Completing the square for LiHeH⁵⁺ as a bent triatomic

Nuclei 1–3, of charges 3, 2, 1, are fixed in the xy plane with R₁₂ = 1, R₂₃ = 1 and an angle of 90° at 2, which the x axis bisects. An electron in ℝ³, at distances r₁, r₂, r₃ from them, has H = −½Δ − 3/r₁ − 2/r₂ − 1/r₃ in atomic units. We bound its ground energy E from below by an inequality that holds point by point.

Bounds are rounded outwards (lower ones down, upper ones up), and the proved floor on W also leaves a small margin. Gaps, and the percentages of them closed, come from the printed numbers.

For any real vector field F, ‖∇ψ + Fψ‖² ≥ 0 shows that E is at least the infimum of W = V + ½div F − ½|F|², V being H's potential. With unit vectors uᵢ pointing away from the nuclei, div uᵢ = 2/rᵢ. So F = 3u₁ + 2u₂ + u₃ cancels V exactly, but reaches |F| = 6 far away and proves only E ≥ −18.

The point group is Cs, and no two sites are equivalent. The distances are
site | to 1 | to 2 | to 3
1 | 0 | 1 | 1.41
2 | 1 | 0 | 1
3 | 1.41 | 1 | 0

Keep those cusps but let F = Σ fᵢuᵢ weaken with tᵢ = rᵢ/(rᵢ + 1). Then V + ½div F = Σ [(fᵢ − Zᵢ)/rᵢ + ½uᵢ·∇fᵢ], Zᵢ being the charges. Tuning the coefficients, and then searching among round ones nearby, gives
f₁ = 3 − 4.5t₁ − 2.5t₁² + 6.5t₁t₂ + 2.5t₁t₃,
f₂ = 2 − 3t₂ − 3.5t₂² + 2.5t₂t₁ + 2t₂t₃,
f₃ = 1 − t₃ − t₃² − 0.5t₃t₁.
Far away every t is 1, so Σ fᵢ = 5 + 0 + (−1.5) = 3.5 and W = −6.125. At some nearer points, in floating point, with W from the two rounded columns before it:
point | all tᵢ | all fᵢ | V + ½div F | ½F² | W
centroid | 0.43 0.32 0.43 | 1.97 1.30 0.30 | −5.888 | 1.420 | −7.308
midway 1–2 | 0.33 0.33 0.53 | 2.38 1.24 0.11 | −5.807 | 0.605 | −6.412
midway 2–3 | 0.53 0.33 0.33 | 1.51 1.27 0.47 | −5.372 | 2.012 | −7.384
midway 1–3 | 0.41 0.41 0.41 | 2.25 0.93 0.33 | −5.195 | 2.280 | −7.475
1 beyond 1, seen from the centroid | 0.50 0.66 0.70 | 3.15 0.25 −0.38 | −1.399 | 4.578 | −5.977
At a nucleus W stays finite, but can depend on the direction of approach: −7.45 ± 0.36 at 1, −7.54 ± 0.28 at 2 and −7.20 ± 0.59 at 3. The lowest value that a search finds is −8.047, at the distances 0.34, 1.0, 1.3 from the nuclei. Points prove nothing between them, so interval arithmetic covers space, up to symmetry, with about 30000 boxes, and proves W ≥ −8.06 in all of them and beyond. Hence E ≥ −8.06.

W is concave in the coefficients, so tuning them is a convex problem. The proved floors below come from unrounded coefficients, tuned with a penalty on their size and a margin far away to spare boxes; the last column is the optimum without those, on sample points and uncertified. If ten million boxes give no proof, the penalty is raised, and the table counts only the last try. Gaps are measured from the top of −7.440 ≤ E ≤ −7.413, which 13 Sturmian shells give in 2.0 s.
terms in fᵢ | coefficients | E ≥ | gap/(−E) | boxes | time | optimum
tᵢ | 3 | −13.2 | 78% | 2000 | 0.2 s | −13.1
up to tᵢ² | 6 | −10.6 | 43% | 6000 | 0.2 s | −10.4
up to tᵢ⁴ | 12 | −8.6 | 16% | 80000 | 0.4 s | −8.58
up to tᵢ², tᵢtⱼ | 12 | −7.97 | 7.5% | 50000 | 0.9 s | −7.94
up to tᵢ³, tᵢtⱼ | 15 | −7.8 | 5.2% | 90000 | 1.0 s | −7.78
up to tᵢ⁴, tᵢtⱼ, tᵢ²tⱼ, tᵢtⱼ² | 30 | −7.49 | 1.0% | 4000000 | 7.1 s | −7.489

From the optimum −10.4, two more powers of tᵢ close 61% of the gap, and the products tᵢtⱼ instead close 82%. Leaving out one product lowers the optimum −7.94 to −8.71 for t₁t₂ (1 apart), but widens the fourth row's optimal gap by under a fifth for t₁t₃ (1.41 apart) or t₂t₃ (1 apart).